Free energy of a mixed-spin Heisenberg cluster of seven sites

Quantum spins a, c of size 2 and b, d, e, f, g of size 1/2 have H = ΣJ S·S′ = a·b + a·d + a·e + b·c + c·f + c·g + f·g. With ħ and Boltzmann's constant 1, bound F = −T ln Z at T = 1.

Bounds are rounded outwards (lower ones down, upper ones up), and the gaps between them come from the printed numbers.

There are 5² × 2⁵ = 800 states. With X = S(S + 1) = 6 and 3/4, the means mₙ of Hⁿ over them are m₁ = 0, m₂ = ΣJ²XX′/3 = (6×(3/4)×6 + (3/4)²)/3 = 147/16 and, with one triangle, cfg, m₃ = (2/3)ΣΠ(JX) − ΣJ³XX′/6 = (2/3)(27/8) − (441/16)/6 = −75/32. Exact integer traces give the next ones as 54837/256, −46599/256, 29002983/4096, −102734793/8192.

Adding angular momenta, b·(a + c) ≥ −5/2, a·(d + e) ≥ −3 and (c·f + c·g + f·g) ≥ −11/4, so H ≥ −33/4. Parallel spins give the ceiling 25/4.

Z/800 is the mean over the spectrum of φ(x) = exp(−x), whose derivatives alternate in sign. A Gauss, Radau or Lobatto rule replaces the spectrum by a few weighted nodes with the same first K moments. It fixes none, one or both of those two ends as nodes, and the others are the roots of an orthogonal polynomial. By Hermite's remainder it overestimates Z if it has a node at −33/4, and otherwise underestimates it.
K = 2: Radau gives (49/412) φ(−33/4) + (363/412) φ(49/44) ≈ 455.2 + 0.3, so F ≥ −12.807.
   Radau gives (625/772) φ(−147/100) + (147/772) φ(25/4) ≈ 3.521 + 0.0004, so F ≤ −7.943.
K = 3: Lobatto gives 0.059778 φ(−33/4) + 0.81215 φ(−171/452) + 0.12807 φ(25/4) ≈ 228.8 + 1.2 + 0.0002, so F ≥ −12.123.
   Gauss, from the roots of 784x² + 200x − 7203, gives 0.4790 φ(−3.161) + 0.5210 φ(2.906) ≈ 11.30 + 0.03, so F ≤ −9.112.
K = 4: Radau, from the roots of 59344x² − 106136x − 410167, gives 0.029982 φ(−33/4) + 0.59666 φ(−1.883) + 0.37336 φ(3.671) ≈ 114.8 + 3.9 + 0.01, so F ≥ −11.462.
   Radau, from the roots of 12336x² + 37600x − 62691, gives 0.29185 φ(−4.2451) + 0.6307 φ(1.197) + 0.07742 φ(25/4) ≈ 20.36 + 0.19 + 0.0001, so F ≤ −9.707.
K = 5: Lobatto, from the roots of 622304x² + 644324x − 3636347, gives 0.017643 φ(−33/4) + 0.4114 φ(−2.990) + 0.5106 φ(1.954) + 0.06040 φ(25/4) ≈ 67.53 + 8.18 + 0.07 + 0.0001, so F ≥ −11.013.
   Gauss, from the roots of x³ + 0.8193x² − 23.11x − 5.183, gives 0.1726 φ(−5.128) + 0.6025 φ(−0.2230) + 0.2249 φ(4.532) ≈ 29.11 + 0.75 + 0.002, so F ≤ −10.081.
K = 6: Radau, from the roots of x³ − 1.91656x² − 18.2130x + 13.7259, gives 0.011793 φ(−33/4) + 0.28518 φ(−3.8098) + 0.5449 φ(0.7196) + 0.1581 φ(5.007) ≈ 45.14 + 12.87 + 0.27 + 0.001, so F ≥ −10.750.
   Radau, from the roots of x³ + 4.6579x² − 11.406x − 24.691, gives 0.098120 φ(−5.8833) + 0.4842 φ(−1.526) + 0.3699 φ(2.751) + 0.04774 φ(25/4) ≈ 35.22 + 2.23 + 0.02 + 9×10⁻⁵, so F ≤ −10.308.

Twenty traces took 0.3 s. Gaps are relative to −T ln 800 − F, which is 3.82 at the last row's midpoint, and some odd K are skipped.
K | F ≥ | F ≤ | gap
6 | −10.750 | −10.308 | 12%
7 | −10.599 | −10.413 | 4.9%
8 | −10.542 | −10.470 | 1.9%
9 | −10.518 | −10.493 | 0.65%
10 | −10.5099 | −10.5021 | 0.20%
12 | −10.50672 | −10.50612 | 0.016%
14 | −10.506432 | −10.506396 | 0.00094%
16 | −10.5064085 | −10.5064070 | 3.9×10⁻⁵%
For the lower bound at K = 6, the bond-by-bond floor −39/4 gives −11.100, and the floor −8.07 from a certified diagonalization gives −10.715.

The susceptibility has χT = tr M²e^(−H/T)/Z, with M = ΣSᶻ. The same rules bound that trace, on the spectrum weighted by M², and it is divided by the opposite bound on Z. The mean of M² over all states is ΣX/3 = 21/4, that of M²H is (2/9)ΣJXX′ = 49/8, and higher powers of H give 3403/64, 140, 1301553/1024, 8646503/2048. With K = 12:
T | F ≥ | F ≤ | χT ≥ | χT ≤
4 | −27.886 | −27.885 | 3.903 | 3.904
2 | −15.575 | −15.574 | 2.958 | 2.959
1 | −10.507 | −10.506 | 1.925 | 1.929
1/2 | −8.91 | −8.86 | 1.15 | 1.42
1/4 | −8.52 | −8.32 | 0.37 | 2.71